Classical Heisenberg spins on the stuffed kagome lattice, with J₁, J₁′, J₂′ and J₃

The infinite stuffed kagome lattice consists of the integer points (x, y), of type A where x and y are both even and B elsewhere, with metric R² = x² + xy + y². Each site has a classical unit vector S in three dimensions, and H = Σ J Sᵢ·Sⱼ, counting each pair once, with couplings labelled by symmetry class.

class | R² | example | pairs per site
1 | 1 | (0,0) to (1,0), A–B | 3/2
1′ | 1 | (1,0) to (0,1), B–B | 3/2
2′ | 3 | (−1,0) to (0,1), B–B | 3/2
3 | 4 | (0,1) to (2,1), B–B, ends share no class-1 neighbours | 3/2

Bound the ground-state energy per site, E₀, for (J₁, J₁′, J₂′, J₃) = (4, −3, 2, 1), (12, 7, 2, −3), (−3, −2, 2, 3) and (4, 3, −1, −1).

Decimal bounds are rounded outwards (lower ones down, upper ones up). Gaps come from the printed bounds.

The Luttinger–Tisza method relaxes |S| = 1 on every site to ⟨|S|²⟩ = 1 on average. The energy is then a quadratic form in Fourier modes, so E₀ ≥ min λ(k), where λ is the lowest eigenvalue of Λ = ½ Σ J e^(ik·r), summed over the separations r from one sublattice to another. Here k·r = ux + vy, and the sublattices are those of (0,0), (0,1), (1,0) and (1,1). The nonzero upper entries are
Λ₁₂ = J₁ cos v
Λ₁₃ = J₁ cos u
Λ₁₄ = J₁ cos(u−v)
Λ₂₂ = J₃(cos 2u + cos(2u−2v))
Λ₂₃ = J₁′ cos(u−v) + J₂′ cos(u+v)
Λ₂₄ = J₁′ cos u + J₂′ cos(u−2v)
Λ₃₃ = J₃(cos(2u−2v) + cos 2v)
Λ₃₄ = J₁′ cos v + J₂′ cos(2u−v)
Λ₄₄ = J₃(cos 2u + cos 2v)

Symmetric points of the zone, with some exact eigenvalues, are:
k₁ = (0°, 0°): 2J₃ − J₁′ − J₂′ (×2), and two more
k₂ = (90°, 0°): J₁′ − J₂′, J₂′ − J₁′, and two more
k₃ = (−60°, 60°): (J₁′ − 2J₂′ − 2J₃)/2 (×2), and two more

For (4, −3, 2, 1), in terms of each class's mean C = ⟨Sᵢ·Sⱼ⟩, the energy per site is E = 6C₁ − (9/2)C₁′ + 3C₂′ + (3/2)C₃ ≥ −15. A squared sum of the spins a, b, c, … of a cluster is never negative, and averaging it over the cluster's symmetry images constrains these means. Brackets give the classes of its pairs. Elaborate squares can do better than simple ones, but are listed only where they match the best bound from λ.
On the straight row a (0,1), b (1,1), c (2,1) [ab, bc in class 1′; ac in 3], ⟨|a − 2b + c|²⟩ = 6 − 8C₁′ + 2C₃, so L₁ = 3 − 4C₁′ + C₃ ≥ 0.
On the centred triangle a (1,−1), b (−1,0), c (0,0), d (0,1) [ac, bc, cd in 1; ab, ad, bd in 2′], L₂ = ⟨|a + b + 2c + d|²⟩ = 7 + 12C₁ + 6C₂′ ≥ 0.
On the sites of L₁, L₃ = ⟨|a − b + c|²⟩ = 3 − 4C₁′ + 2C₃ ≥ 0. So E + 55/8 = (3/4)L₁ + (1/2)L₂ + (3/8)L₃ ≥ 0.
In floating point, λ = −6.9282, −5.1231, −9/2 at the symmetric points. The least found is −6.9287, at k = (12.1°, 0°). That is weaker than the bound so far. The eigenvector there would need |S|² = (1.970, 0.680, 0.675, 0.675) on the sublattices.
Lyons and Kaplan fix ⟨|S|²⟩ on each type of site, so a shift of Λ’s diagonal that sums to zero costs unit spins nothing. Adding 7/3 on A and −7/9 on B lifts the least λ to −6.5689, at k = (59.8°, 29.9°). A grid of N steps along each reciprocal period misses at most B(2π/N)²/8, where B sums bounds on Λ's second derivatives in those phases. With B = 21/2, the grid N = 8192 (refined only where needed, in interval arithmetic) has the least λ = −6.56887, and so proves E₀ ≥ −6.5689, in 0.4 s.
Coplanar spins at azimuth k·r + φ on the site at r (one φ for each sublattice), with k = (0°, 51.3°), φ = (0°, 180°, 180°, 180°), all at polar angle 90° (as whenever none is given), have C = (−0.75016177, 0.75016177, 0.34411402, 0.18790451) and E ≤ −6.5624. So −6.5689 ≤ E₀ ≤ −6.5624. Relative to the size of the upper bound, the gaps were 129% (bonds), 4.8% (squares) and 0.099% (Lyons–Kaplan).

For (12, 7, 2, −3), E = 18C₁ + (21/2)C₁′ + 3C₂′ − (9/2)C₃ ≥ −36.
On the rectangle a (1,0), b (0,1), c (2,1), d (1,2) [ab, cd in 1′; ac, bd in 2′; ad, bc in 3], ⟨|a + b − c − d|²⟩ = 4 + 4C₁′ − 4C₂′ − 4C₃, so L₄ = 1 + C₁′ − C₂′ − C₃ ≥ 0.
On the rhombus a (0,0), b (1,0), c (−1,1), d (0,1) [ab, ac, ad in 1; bd, cd in 1′; bc in 2′], ⟨|a + b + c + d|²⟩ = 4 + 6C₁ + 4C₁′ + 2C₂′, so L₅ = 2 + 3C₁ + 2C₁′ + C₂′ ≥ 0. So E + 63/4 = (3/4)L₂ + (9/2)L₄ + 3L₅ ≥ 0.
Here λ = −15.6333, −9.3693, −10.3923 at the symmetric points. The least found is −15.6333, at k₁. With B = 21, the grids N = 8, 64, 8192 each have the least λ = −15.6333, and so prove E₀ ≥ −17.3, −15.659, −15.6334. The eigenvector at (0°, 0°) would need |S|² in about the ratio 1 : 0.19 : 0.19 : 0.19 on the sublattices.
Adding 3/4 on A and −1/4 on B lifts the least λ to −61/4, at k₁. With B = 21, the grid N = 8192 has the least λ = −61/4, and so proves E₀ ≥ −15.2501.
Coplanar spins with k = (0°, 0°), φ = (0°, 180°, −99.6°, 99.6°) have C = (−0.44451, −0.20361, −0.20361, 1) and E ≤ −15.2499. So −15.2501 ≤ E₀ ≤ −15.2499. The gaps were 136% (bonds), 3.3% (squares), 2.5% (Luttinger–Tisza) and 0.0013% (Lyons–Kaplan, all from the grid and rounding).

For (−3, −2, 2, 3), E = −(9/2)C₁ − 3C₁′ + 3C₂′ + (9/2)C₃ ≥ −15.
On the sites of L₄, ⟨|b + c − a − d|²⟩ = 4 − 4C₁′ − 4C₂′ + 4C₃, so L₆ = 1 − C₁′ − C₂′ + C₃ ≥ 0.
On the sites of L₂, ⟨|a + b − c + d|²⟩ = 4 − 6C₁ + 6C₂′, so L₇ = 2 − 3C₁ + 3C₂′ ≥ 0. So E + 63/8 = (3/8)L₃ + (3/2)L₆ + (3/2)L₇ + (9/4)(1 + C₃) ≥ 0.
Here λ = −3, −7.2426, −6 at the symmetric points. The least found is −7.2426, at k₂. With B = 16, the grids N = 8, 64, 8192 each have the least λ = −7.2426, and so prove E₀ ≥ −8.5, −7.262, −7.2427. The eigenvector at (90°, 0°) would need |S|² = (0.59, 3.41, 0, 0) on the sublattices.
Adding −36/19 on A and 12/19 on B lifts the least λ to −7.0981, at k₂. With B = 16, the grid N = 8192 has the least λ = −7.09808, and so proves E₀ ≥ −7.0981.
Coplanar spins with k = (94.8°, 47.4°), φ = (0°, 0°, 0°, 0°) have C = (0.42336, 0.42336, −0.19344, −0.38445) and E ≤ −5.4855. Noncoplanar spins, optimized in the 16-site cell with periods (4,0), (0,4) (directions not listed), have C = (0.57735, 0, 0, −1) and E ≤ −7.0980. So −7.0981 ≤ E₀ ≤ −7.0980. The gaps were 111% (bonds), 11% (squares), 2.0% (Luttinger–Tisza) and 0.0014% (Lyons–Kaplan, all from the grid and rounding).

For (4, 3, −1, −1), E = 6C₁ + (9/2)C₁′ − (3/2)C₂′ − (3/2)C₃ ≥ −27/2.
On (0,0), (1,0), (0,1) [ab, ac in 1; bc in 1′], L₈ = ⟨|a + b + c|²⟩ = 3 + 4C₁ + 2C₁′ ≥ 0. So E + 6 = (3/2)L₄ + (3/2)L₈ ≥ 0.
Here λ = −6, −4, −6 at the symmetric points. The least found is −6, at k₁ and k₃.
Coplanar spins with k = (60°, −60°), φ = (0°, 180°, 180°, 0°) have C = (−1/2, −1/2, 1, −1/2) and E = −6. So E₀ = −6. The gaps were 125% (bonds) and 0 (squares).